A sum of squares for two coupled anharmonic coordinates

(a) A particle in two dimensions has H = −∇² + V with V = x⁴/4 − x²y²/4 + y⁴/2 + 2x² (ħ²/2m = 1). E₀ is its lowest energy. Enclose E₀ between a sum of squares and a Gaussian.
(b) As in (a), with V = 4x⁴ − x²y²/4 + y⁴/2 + 2x².
(c) As in (a), with V = 9x⁴ − x²y²/4 + y⁴/2 + 2x².

Bounds are rounded outwards (lower ones down, upper ones up). Gaps and percentages come from the rounded numbers as printed.

(a) For any real vector field W, H = ΣAᵢ†Aᵢ + U with Aᵢ = ∂ᵢ + Wᵢ and U = V + div W − |W|². So E₀ ≥ min U.

W = (x, y) has div W = 2 and |W|² = x² + y², so
  U = x⁴/4 − x²y²/4 + y⁴/2 + x² − y² + 2
    = (1/4)(x² − y²/2)² + (7/16)(y² − 8/7)² + x² + 10/7
and E₀ ≥ 10/7 > 1.428.

W = (7x/5, 4y/5) has div W = 11/5 and |W|² = 49x²/25 + 16y²/25, so
  U = x⁴/4 − x²y²/4 + y⁴/2 + x²/25 − 16y²/25 + 11/5
    = (1/4)(x² − y²/2 + 2/25)² + (7/16)(y² − 124/175)² + 8657/4375
and E₀ ≥ 8657/4375 > 1.978.

Upper bound. Let ψ² be Gaussian with variances (α, β) and mean 0, so that its kinetic energy is 1/(4α) + 1/(4β). Here ⟨V⟩ = 3α²/4 − αβ/4 + 3β²/2 + 2α. With α = 1/3 and β = 1/2, E₀ ≤ (3/4 + 1/2) + (1/12 − 1/24 + 3/8 + 2/3) = 7/3 < 2.334.

So 1.978 ≤ E₀ ≤ 2.334, a gap of 15% of the zero-point energy. Numerically (uncertified) E₀ ≈ 2.3009. On the same scale the lower bounds 1.428 and 1.978 miss it by 38% and 14%, and the upper by 1.4%.

(b) W = (x, y) has div W = 2 and |W|² = x² + y², so
  U = 4x⁴ − x²y²/4 + y⁴/2 + x² − y² + 2
    = 4(x² − y²/32 + 1/8)² + (127/256)(y² − 124/127)² + 186/127
and E₀ ≥ 186/127 > 1.464.

W = (2x, 2y/3) has div W = 8/3 and |W|² = 4x² + 4y²/9, so
  U = 4x⁴ − x²y²/4 + y⁴/2 − 2x² − 4y²/9 + 8/3
    = 4(x² − y²/16 − 1/4)² + (31/64)(y² − 164/279)² + x²y²/4 + 5648/2511
and E₀ ≥ 5648/2511 > 2.249.

Upper bound. Here ⟨V⟩ = 12α² − αβ/4 + 3β²/2 + 2α. With α = 1/5 and β = 2/5, E₀ ≤ (5/4 + 5/8) + (12/25 − 1/50 + 6/25 + 2/5) = 119/40 = 2.975.

So 2.249 ≤ E₀ ≤ 2.975, a gap of 25% of the zero-point energy. Numerically (uncertified) E₀ ≈ 2.9271. On the same scale the lower bounds 1.464 and 2.249 miss it by 50% and 23%, and the upper by 1.6%.

(c) W = (x, y) has div W = 2 and |W|² = x² + y², so
  U = 9x⁴ − x²y²/4 + y⁴/2 + x² − y² + 2
    = 9(x² − y²/72 + 1/18)² + (287/576)(y² − 284/287)² + 426/287
and E₀ ≥ 426/287 > 1.48.

W = (7x/3, 2y/3) has div W = 3 and |W|² = 49x²/9 + 4y²/9, so
  U = 9x⁴ − x²y²/4 + y⁴/2 − 31x²/9 − 4y²/9 + 3
    = 9(x² − y²/72 − 17/81)² + (287/576)(y² − 184/369)² + x²/3 + 305/123
and E₀ ≥ 305/123 > 2.47.

Upper bound. Here ⟨V⟩ = 27α² − αβ/4 + 3β²/2 + 2α. With α = 1/6 and β = 1/2, E₀ ≤ (3/2 + 1/2) + (3/4 − 1/48 + 3/8 + 1/3) = 55/16 < 3.44.

So 2.47 ≤ E₀ ≤ 3.44, a gap of 29% of the zero-point energy. Numerically (uncertified) E₀ ≈ 3.363. On the same scale the lower bounds 1.48 and 2.47 miss it by 56% and 27%, and the upper by 2.3%.